A trapped electron with 36 nuclei, in a field

An electron spin 1/2 has H = 400 Sᶻ + Σ A S·I (model values, MHz) with 12 × ²³Na (I = 3/2, A = 10) and 24 × ³⁹K (I = 3/2, A = 6). Bound the lowest energy E at M = Sᶻ + Σ Iᶻ = −65/2, −1/2 and 55/2.

Bounds are rounded outwards (lower ones down, upper ones up), and the pieces' minima and the coefficients in Hψ/ψ are rounded down. Gains and percentages come from the printed bounds.

A star of bonds has no sign problem, so by Perron–Frobenius each group's total spin K is maximal in the lowest state, K = (18, 36). Give each a piece A S·K + βSᶻ − μm, with m = Sᶻ + Kᶻ. These sum to H − μM if Σβ = 400 + μ, and then E ≥ μM + the sum of their minima. Their lower Breit–Rabi levels are −A/4 − μm − ½√(A²(K+½)² + 2Aβm + β²), or AK/2 ± β/2 − μm in the stretched states m = ±(K+½). With μ = 0, β = (248, 152) gives E ≥ −216.118 − 185.767 = −401.885 at every M.

Barta's bound is E ≥ min Hψ/ψ for any ψ > 0, with the off-diagonal elements made negative. View a group as 2K qubits with n up, and take ψ = Π zⁿ. To the diagonal energy, flip-flops add −Σ|A|z(2K − n)/2 with the electron up, and −Σ|A|n/(2z) with it down.

M = −65/2. The basis state Sᶻ = −1/2, Kᶻ = (4, −36) gives E ≤ −(400 + 10×4 − 6×36)/2 = −112. With μ = −4 the minima are:
  A = 10, β = 159, at m = −13/2: −2.5 − 26 − ½√(185² − 20670 + 159²) ≥ −127.035
  A = 6, β = 237, at m = −51/2: −1.5 − 102 − ½√(219² − 72522 + 237²) ≥ −192.394
So E ≥ −127.035 − 192.394 + 130 = −189.429. With z = (1.13, 0.466), Hψ/ψ is at least:
  electron up, Σn = 21: −302.056 + 10.65n₁ + 4.398n₂, least at (0, 21): −209.698
  electron down, Σn = 22: −2 − 9.425n₁ − 9.438n₂, least at (0, 22): −209.636
So E ≥ −209.698 by Barta. Diagonalizing 45 states certifies [−186.339, −186.338], with ⟨Kᶻ⟩ ≈ (−6.41, −25.84).

M = −1/2. The basis state Sᶻ = −1/2, Kᶻ = (18, −18) gives E ≤ −(400 + 10×18 − 6×18)/2 = −236. With μ = −2.5 the minima are:
  A = 10, β = 129, at m = 13/2: −2.5 + 16.25 − ½√(185² + 16770 + 129²) ≥ −116.285
  A = 6, β = 268.5, at m = −11/2: −1.5 − 13.75 − ½√(219² − 17721 + 268.5²) ≥ −175.198
So E ≥ −116.285 − 175.198 + 1.25 = −290.233. With z = (2.15, 2.09), Hψ/ψ is at least:
  electron up, Σn = 53: −836.44 + 15.75n₁ + 9.27n₂, least at (0, 53): −345.13
  electron down, Σn = 54: −2 − 7.326n₁ − 4.436n₂, least at (36, 18): −345.584
So E ≥ −345.584 by Barta. Diagonalizing 74 states certifies [−287.652, −287.651], with ⟨Kᶻ⟩ ≈ (5.89, −6.02).

M = 55/2. The basis state Sᶻ = −1/2, Kᶻ = (18, 10) gives E ≤ −(400 + 10×18 + 6×10)/2 = −320. With μ = −2 the minima are:
  A = 10, β = 111, at m = 27/2: −2.5 + 27 − ½√(185² + 29970 + 111²) ≥ −113.808
  A = 6, β = 287, at m = 31/2: −1.5 + 31 − ½√(219² + 53382 + 287²) ≥ −184.809
So E ≥ −113.808 − 184.809 − 55 = −353.617. With z = (4.7, 8.5), Hψ/ψ is at least:
  electron up, Σn = 81: −2680 + 28.5n₁ + 28.5n₂, least at (36, 45): −371.5
  electron down, Σn = 82: −2 − 6.064n₁ − 3.353n₂, least at (36, 46): −374.542
So E ≥ −374.542 by Barta. Diagonalizing 55 states certifies [−351.054, −351.053], with ⟨Kᶻ⟩ ≈ (13.05, 14.89).

Each bound's distance from the upper end of E's enclosure, relative to that end's gain below the basis state. The last two bounds optimize a log ψ that is quadratic in the n's:
M | gain | pieces | Barta | quadratic, lower | quadratic, upper
−65/2 | 74.338 | 4.2% | 31% | −186.391 (0.071%) | −186.338 (<0.01%)
−1/2 | 51.651 | 5.0% | 112% | −288.06 (0.79%) | −287.651 (<0.01%)
55/2 | 31.053 | 8.3% | 76% | −353.06 (6.5%) | −351.052 (<0.01%)